Sharing out the kinetic energy in LiH₆⁸⁺ as a centred trigonal prism

Nucleus 1 (charge 3) is at (0,0,0); nuclei 2–4 (charge 1) are at height z = 0.8, 0.6 from the z axis, at azimuths 0°, 120° and 240°; nuclei 5–7 (charge 1) are at height z = −0.8, 0.6 from the z axis, at azimuths 0°, 120° and 240°. They are held fixed. An electron in ℝ³, at distances r₁, …, r₇ from them, has H = −½Δ − 3/r₁ − 1/r₂ − … − 1/r₇ in atomic units. How well do fragments of fewer than 7 nuclei bound its ground energy E from below?

Bounds are rounded outwards (lower ones down, upper ones up). Gaps, and the percentages of them closed, come from the printed bounds.

The point group D₃h makes the sites within {2–7} equivalent. The distances are
site | to 1 | to 2 | to 3 | to 4 | to 5 | to 6 | to 7
1 | 0 | 1 | 1 | 1 | 1 | 1 | 1
2 | 1 | 0 | 1.04 | 1.04 | 1.6 | 1.91 | 1.91

If H is an average of Hamiltonians with charges on fewer sites, E is at least the average of their ground energies, since H's ground state is a trial state for each of these fragments. If each fragment's weight is shared among its images under D₃h, it's enough to match the total charges 3 on {1} and 6 on {2–7}. Single atoms do best with charge 9 each and the weights 1/3 and 2/3, which gives E ≥ −40.5. For more sites, a search with linear programs picks weights, and charges in steps of 0.5. Beyond pairs it skips some sets of sites, favouring the most spread out. Pairs are certified in spheroidal coordinates, larger fragments by Birman–Schwinger.

With nearest-neighbour pairs:
−½Δ − 3/r₁ − 6/r₂ (sites 1 apart) ≥ −21.02, weight 1
Its images average to H, so E ≥ −21.02.

With all pairs:
−½Δ − 4.5/r₁ − 4.5/r₂ (sites 1 apart) ≥ −15.32, weight 2/3
−½Δ − 4.5/r₂ − 4.5/r₆ (sites 1.91 apart) ≥ −12.52, weight 1/3
The charges add up: (2/3)(4.5) = 3 on {1}; (2/3)(4.5) + (1/3)(9) = 6 on {2–7}. So E ≥ −(2/3)(15.32) − (1/3)(12.52) ≥ −14.39.

With triples:
−½Δ − 3/r₁ − 3/r₂ − 3/r₆ (sites 1, 1, 1.91 apart) ≥ −10.83, weight 1
Its images average to H, so E ≥ −10.83.

With quadruples:
−½Δ − 3/r₁ − 1.5/r₂ − 1.5/r₃ − 2/r₇ (sites 1, 1, 1, 1.04, 1.91, 1.91 apart) ≥ −9.57, weight 1/3
−½Δ − 3/r₁ − 2/r₂ − 2/r₃ − 2.5/r₇ ≥ −11.14, weight 2/3
The charges add up: (1/3)(3) + (2/3)(3) = 3 on {1}; (1/3)(5) + (2/3)(6.5) = 6 on {2–7}. So E ≥ −(1/3)(9.57) − (2/3)(11.14) ≥ −10.62.

All 7 nuclei together, with 17 Sturmian shells each, give −10.493 ≤ E ≤ −10.474 in 2.8 s. Gaps are measured from −10.474.
fragments | site sets tried | lower | gap/(−E) | previous gap closed | added time
atoms | 2 | −40.5 | 287% | – | –
nearest-neighbour pairs | 1 | −21.02 | 101% | 65% | 0.3 s
all pairs | 4 | −14.39 | 37% | 63% | 0.3 s
triples | 5 | −10.83 | 3.4% | 91% | 8.9 s
quadruples | 6 | −10.62 | 1.4% | 59% | 16 s
About 13% of the last gap is slack in the fragments' own floors, judging by uncertified energies.

By weight, the chosen pairs are 1.30 apart, against 1.36 over all 21 pairs. Searching again without one pair and its equivalents takes −14.39 to −19.58 for {1,2} and −14.56 for {2,6}. The pair bound lets each fragment choose its own state, with these uncertified moments:
state | ⟨−½Δ⟩ | ⟨1/r⟩ at 1 | ⟨1/r⟩ at 2–7
{1,2}, charges 4.5, 4.5 | 8.84 | 2.68 | 2.68
{2,6}, charges 4.5, 4.5 | 9.94 | – | 2.50
all 7 | 4.7 | 3.04 | 1.00
On average they pay 9.21 of kinetic energy for 23.6 of attraction, where the real state pays 4.7 for 15.2.

The nuclei repel by at least 28.79, so the −21.02 from nearest-neighbour pairs, unlike the atoms' bound, puts this geometry above −4.5, the energy of Li²⁺ and 6 distant bare nuclei.